Concavity between exact solutions for a sextic potential in three dimensions

(a) A particle in three dimensions has H = −∇² + V with V = 4r⁶ − 8r⁴ − 22r² (ħ²/2m = 1). E₀ is its lowest energy with angular momentum ℓ = 1. Enclose E₀ using nearby potentials whose lowest states are known in closed form.
(b) As in (a), with V = 4r⁶ − 8r⁴ − 30r² and ℓ = 3.

Bounds, including those on roots, are rounded outwards (lower ones down, upper ones up). Gaps and percentages come from the rounded numbers as printed.

(a) Writing ψ = rYf(r), with Y a spherical harmonic, makes f a radial function in 5 dimensions, with ∇²f = f″ + 4f′/r and weight r⁴.

Let λ be the coefficient of r² in V, here −22. The lowest level E(λ) is a minimum of linear functions, so it is concave. With φ = e^(r² − r⁴/2),
  Hφ = [(λ + 10)r² − 10]φ
  H(r²φ) = [(λ + 18)r⁴ − 18r² − 10]φ
  H(r⁴φ) = [(λ + 26)r⁶ − 26r⁴ − 28r²]φ
  H(r⁶φ) = [(λ + 34)r⁸ − 34r⁶ − 54r⁴]φ
At λ = −8N − 10, H keeps polynomials of degree N in r², times φ. The N + 1 eigenfunctions so found have at most N nodes, so they are the lowest.

N = 0, λ = −10: E = −10.

N = 1, λ = −18: the matrix [[−10, −10], [−8, −18]] has the characteristic polynomial E² + 28E + 100, with lowest root −14 − 4√6, between −23.798 and −23.7979.

N = 2, λ = −26: the matrix [[−10, −10, 0], [−16, −18, −28], [0, −8, −26]] has the characteristic polynomial E³ + 54E² + 524E − 1720, with lowest root between −39.7159 and −39.7158.

N = 3, λ = −34: the matrix [[−10, −10, 0, 0], [−24, −18, −28, 0], [0, −16, −26, −54], [0, 0, −8, −34]] has the characteristic polynomial E⁴ + 88E³ + 1624E² − 10656E − 179440, with lowest root between −57.4493 and −57.4492.

The chord from N = 1 to 2 lies under the curve, so E₀ ≥ (1/2)(−23.798) + (1/2)(−39.7159) ≥ −31.757. The chord from N = 3 to 2, continued, lies over it: E₀ ≤ (3/2)(−39.7158) − (1/2)(−57.4493) ≤ −30.849. The chord from N = 0 to 1, continued, lies over it: E₀ ≤ (3/2)(−23.7979) − (1/2)(−10) ≤ −30.6968.

A trial state does better. Take f = φ = r⁹ e^(−3r²), so that f′/φ = 9/r − 6r. Averaging over the normalized φ², ⟨rⁿ⁺²⟩/⟨rⁿ⟩ = (n + 23)/12, so ⟨1/r²⟩ = 4/7, ⟨r²⟩ = 23/12, ⟨r⁴⟩ = 575/144 and ⟨r⁶⟩ = 575/64. Then
  kinetic = ⟨36r² − 108 + 81/r²⟩ = 69 − 108 + 324/7 = 51/7
  potential = ⟨4r⁶ − 8r⁴ − 22r²⟩ = 575/16 − 575/18 − 253/6 = −5497/144
and E₀ ≤ 51/7 − 5497/144 = −31135/1008 < −30.8878.

So −31.7570 ≤ E₀ ≤ −30.8878, a gap of 6.7% of the height above the bottom of the well (13.0). Numerically (uncertified) E₀ ≈ −31.51321. On the same scale the lower bound misses it by 1.9%, and the upper bounds −30.8490, −30.6968 and −30.8878 by 5.1%, 6.3% and 4.8%.

(b) Writing ψ = r³Yf(r), with Y a spherical harmonic, makes f a radial function in 9 dimensions, with ∇²f = f″ + 8f′/r and weight r⁸.

Let λ be the coefficient of r² in V, here −30. With φ = e^(r² − r⁴/2),
  Hφ = [(λ + 18)r² − 18]φ
  H(r²φ) = [(λ + 26)r⁴ − 26r² − 18]φ
  H(r⁴φ) = [(λ + 34)r⁶ − 34r⁴ − 44r²]φ
  H(r⁶φ) = [(λ + 42)r⁸ − 42r⁶ − 78r⁴]φ
At λ = −8N − 18, H keeps polynomials of degree N in r², times φ.

N = 0, λ = −18: E = −18.

N = 1, λ = −26: the matrix [[−18, −18], [−8, −26]] has the characteristic polynomial E² + 44E + 324, with lowest root −22 − 4√10, between −34.6492 and −34.6491.

N = 2, λ = −34: the matrix [[−18, −18, 0], [−16, −26, −44], [0, −8, −34]] has the characteristic polynomial E³ + 78E² + 1324E − 216, with lowest root between −52.8895 and −52.8894.

N = 3, λ = −42: the matrix [[−18, −18, 0, 0], [−24, −26, −44, 0], [0, −16, −34, −78], [0, 0, −8, −42]] has the characteristic polynomial E⁴ + 120E³ + 3480E² − 4128E − 503280, with lowest root between −72.5951 and −72.595.

The chord from N = 1 to 2 lies under the curve, so E₀ ≥ (1/2)(−34.6492) + (1/2)(−52.8895) ≥ −43.7694. The chord from N = 3 to 2, continued, lies over it: E₀ ≤ (3/2)(−52.8894) − (1/2)(−72.5951) ≤ −43.0365. The chord from N = 0 to 1, continued, lies over it: E₀ ≤ (3/2)(−34.6491) − (1/2)(−18) ≤ −42.9736.

A trial state does better. Take f = φ = r¹¹ e^(−7r²/2), so that f′/φ = 11/r − 7r. Averaging over the normalized φ², ⟨rⁿ⁺²⟩/⟨rⁿ⟩ = (n + 31)/14, so ⟨1/r²⟩ = 14/29, ⟨r²⟩ = 31/14, ⟨r⁴⟩ = 1023/196 and ⟨r⁶⟩ = 5115/392. Then
  kinetic = ⟨49r² − 154 + 121/r²⟩ = 217/2 − 154 + 1694/29 = 749/58
  potential = ⟨4r⁶ − 8r⁴ − 30r²⟩ = 5115/98 − 2046/49 − 465/7 = −5487/98
and E₀ ≤ 749/58 − 5487/98 = −61211/1421 < −43.0760.

So −43.7694 ≤ E₀ ≤ −43.0760, a gap of 3.6% of the height above the bottom of the well (19.2). Numerically (uncertified) E₀ ≈ −43.57855. On the same scale the lower bound misses it by 0.99%, and the upper bounds −43.0365, −42.9736 and −43.0760 by 2.8%, 3.2% and 2.6%.